Handy–Bessis bounds for the potential 2x⁴ − x² + 3x on x > 0

A particle is held in x > 0 by a hard wall, where ψ = 0. It has H = p² + V, with V = 2x⁴ − x² + 3x and ħ = 2m = 1. Bound the lowest level, E₀.

Bounds, including derived ones, are rounded outwards (lower ones down, upper ones up). Widths come from the printed numbers.

The lowest state has no node, so μₜ = ∫xᵗψ dx are the moments of a positive measure. For a test function h, (H − E)h = R with
  R = −h″ + (2x⁴ − x² + 3x − E)h.
At E = E₀, ∫Rψ dx = −σh(0), where σ = |ψ′| at x = 0. Taking h = xᵗ gives
  2μₜ₊₄ − μₜ₊₂ + 3μₜ₊₁ − Eμₜ − t(t − 1)μₜ₋₂ + σδₜ₀ = 0
With μ₀ = 1, in terms of E, μ₁, μ₂, μ₃ and μ₄,
  σ = E − 3μ₁ + μ₂ − 2μ₄
  μ₅ = 0.5Eμ₁ − 1.5μ₂ + 0.5μ₃
  μ₆ = 1 + 0.5Eμ₂ − 1.5μ₃ + 0.5μ₄
  μ₇ = 3μ₁ + 0.25Eμ₁ − 0.75μ₂ + 0.25μ₃ + 0.5Eμ₃ − 1.5μ₄

Their Hankel matrix must be positive, also when weighted by x. For instance,
  μ₃μ₅ − μ₄² = 0.5Eμ₁μ₃ − 1.5μ₂μ₃ + 0.5μ₃² − μ₄² ≥ 0
  μ₄μ₆ − μ₅² = μ₄ − 0.25E²μ₁² + 1.5Eμ₁μ₂ − 0.5Eμ₁μ₃ − 2.25μ₂² + 1.5μ₂μ₃ + 0.5Eμ₂μ₄ − 0.25μ₃² − 1.5μ₃μ₄ + 0.5μ₄² ≥ 0
Where that fails, some h has R > 0 and is not negative at a wall, which the integral above forbids at E₀. At E = 5,
  h = x⁴ − 10x² + 13x + 0.2
  h″ = 12x² − 20
  R = 2x⁸ − 21x⁶ + 29x⁵ + 5.4x⁴ − 43x³ + 76.8x² − 64.4x + 19
R is positive for x > 0, with minimum 0.58 at x ≈ 0.666. As h > 0 too, the local energy E + R/h exceeds E, and E₀ > 5 (Barta).
At E = 6.8,
  h = x⁶ − 17x⁴ + 34x³ − 6x² − 18.7x + 0.04
  h″ = 30x⁴ − 204x² + 204x − 12
  R = 2x¹⁰ − 35x⁸ + 71x⁷ − 1.8x⁶ − 122.4x⁵ + 193.68x⁴ − 230.5x³ + 188.66x² − 76.72x + 11.728
R is positive for x > 0, with minimum 0.26 at x ≈ 0.419. Here h(0) = 0.04, and h changes sign at x ≈ 0.00214 and 1.68. Kept only where h < 0, so that hR < 0, the test function is a trial state of energy below E, so E₀ < 6.8.
The table has the best bounds found as more moments are used, each with an exactly checked h. Diagonalization guides the search for E. The interval's width is relative to the first excitation energy, E₁ − E₀ ≈ 10.0.

moments up to | matrix size | E₀ | width | seconds
x⁴ | 3 | ≥ −0.1 | — | 0.02
x⁶ | 4 | ≥ −0.1 | — | 0.02
x⁸ | 5 | ≥ 5.5 | — | 0.03
x¹⁰ | 6 | [5.97, 6.67] | 0.070 | 0.03
x¹² | 7 | [6.371, 6.51] | 0.014 | 0.04
x¹⁴ | 8 | [6.395, 6.425] | 0.0030 | 0.06
x¹⁶ | 9 | [6.4128, 6.4180] | 5.2×10⁻⁴ | 0.07
x²⁰ | 11 | [6.41462, 6.41479] | 1.7×10⁻⁵ | 0.1
x²⁴ | 13 | [6.4146902, 6.4146950] | 4.8×10⁻⁷ | 0.1
x²⁸ | 15 | [6.4146925, 6.4146927] | 2.0×10⁻⁸ | 0.2

With moments up to x¹⁰: without the matrix weighted by x, only E₀ ≥ −0.6 is found. Any positive factor may multiply both the measure and the test function, which changes the recursion. With moments up to x¹⁰, and factors scaled to the diagonalized state's size:

factor | E₀ | width
exp(−0.8x) | [5.99, 6.58] | 0.059
exp(−2x) | [6.29, 7.1] | 0.081
exp(−5x) | [5.99, 7.1] | 0.11
exp(−0.5x²) | [6.34, 6.54] | 0.020
exp(−x²) | [6.390, 6.51] | 0.012
exp(−3x²) | [−44.9, 7.9] | 5.3

With the factor exp(−x²),
  R = −h″ + 4xh′ + (2x⁴ − 5x² + 3x + 2 − E)h
  2μₜ₊₄ − 5μₜ₊₂ + 3μₜ₊₁ + [2(2t + 1) − E]μₜ − t(t − 1)μₜ₋₂ + σδₜ₀ = 0
At E = 6.38,
  h = x⁶ − 4.1x⁵ + 4x⁴ − 1.1x³ − 0.2x² + 10.2x + 0.001
  h′ = 6x⁵ − 20.5x⁴ + 16x³ − 3.3x² − 0.4x + 10.2
  h″ = 30x⁴ − 82x³ + 48x² − 6.6x − 0.4
  R = 2x¹⁰ − 8.2x⁹ + 3x⁸ + 21.3x⁷ − 13.08x⁶ − 26.142x⁵ + 14.182x⁴ + 22.018x³ − 18.129x² + 2.727x + 0.39562
R is positive for x > 0, with minimum 0.0070 at x ≈ 0.517. Also h > 0, so E₀ > 6.38.
At E = 6.6,
  h = x⁴ − x³ − 0.1x² − 4.5x + 0.001
  h′ = 4x³ − 3x² − 0.2x − 4.5
  h″ = 12x² − 6x − 0.2
  R = 2x⁸ − 2x⁷ − 5.2x⁶ − x⁵ + 8.902x⁴ + 14.8x³ − 25.845x² + 8.703x + 0.1954
R is positive for x > 0, with minimum 0.0057 at x ≈ 0.716. Here h(0) = 0.001, and h changes sign at x ≈ 2.22×10⁻⁴ and 2.08, so E₀ < 6.6.

moments up to | E₀ with this factor | width | seconds
x⁴ | ≥ 1.9 | — | 0.02
x⁶ | ≥ 1.9 | — | 0.2
x⁸ | [5.96, 6.58] | 0.062 | 0.03
x¹⁰ | [6.390, 6.51] | 0.012 | 0.04
x¹² | [6.4105, 6.423] | 0.0013 | 0.04
x¹⁴ | [6.4133, 6.41513] | 1.8×10⁻⁴ | 0.05
x¹⁶ | [6.414660, 6.41490] | 2.4×10⁻⁵ | 0.07
x²⁰ | [6.4146917, 6.4146959] | 4.2×10⁻⁷ | 0.09
x²⁴ | [6.4146925, 6.4146927] | 2.0×10⁻⁸ | 0.1

Let E* be the lowest level for V = 2x⁴ − x² + 1.5x. With test functions exp(−x²) h,
  R = −h″ + 4xh′ + (2x⁴ − 5x² + 1.5x + 2 − E)h
  2μₜ₊₄ − 5μₜ₊₂ + 1.5μₜ₊₁ + [2(2t + 1) − E]μₜ − t(t − 1)μₜ₋₂ + σδₜ₀ = 0
  σ = −2 + E − 1.5μ₁ + 5μ₂ − 2μ₄
  μ₅ = −3μ₁ + 0.5Eμ₁ − 0.75μ₂ + 2.5μ₃
  μ₆ = 1 − 5μ₂ + 0.5Eμ₂ − 0.75μ₃ + 2.5μ₄
At E = 5.19,
  h = x⁶ − 4.3x⁵ + 4x⁴ + 0.1x³ − 0.1x² + 9.4x + 0.004
  h′ = 6x⁵ − 21.5x⁴ + 16x³ + 0.3x² − 0.2x + 9.4
  h″ = 30x⁴ − 86x³ + 48x² + 0.6x − 0.2
  R = 2x¹⁰ − 8.6x⁹ + 3x⁸ + 23.2x⁷ − 5.84x⁶ − 47.983x⁵ + 21.898x⁴ + 39.731x³ − 34.401x² + 7.02x + 0.18724
R is positive for x > 0, with minimum 0.017 at x ≈ 0.519. Also h > 0, so E* > 5.19.
At E = 5.5,
  h = x⁴ − 1.4x³ − 0.1x² − 3x + 0.003
  h′ = 4x³ − 4.2x² − 0.2x − 3
  h″ = 12x² − 8.4x − 0.2
  R = 2x⁸ − 2.8x⁷ − 5.2x⁶ + 2.5x⁵ + 10.906x⁴ + 2.95x³ − 16.965x² + 6.9045x + 0.1895
R is positive for x > 0, with minimum 0.015 at x ≈ 0.748. Here h(0) = 0.003, and h changes sign at x ≈ 0.00100 and 2.12, so E* < 5.5.
Moments up to x²⁴ put E* in [5.2505539, 5.2505541], and E* − E₀ in [−1.1641388, −1.1641384].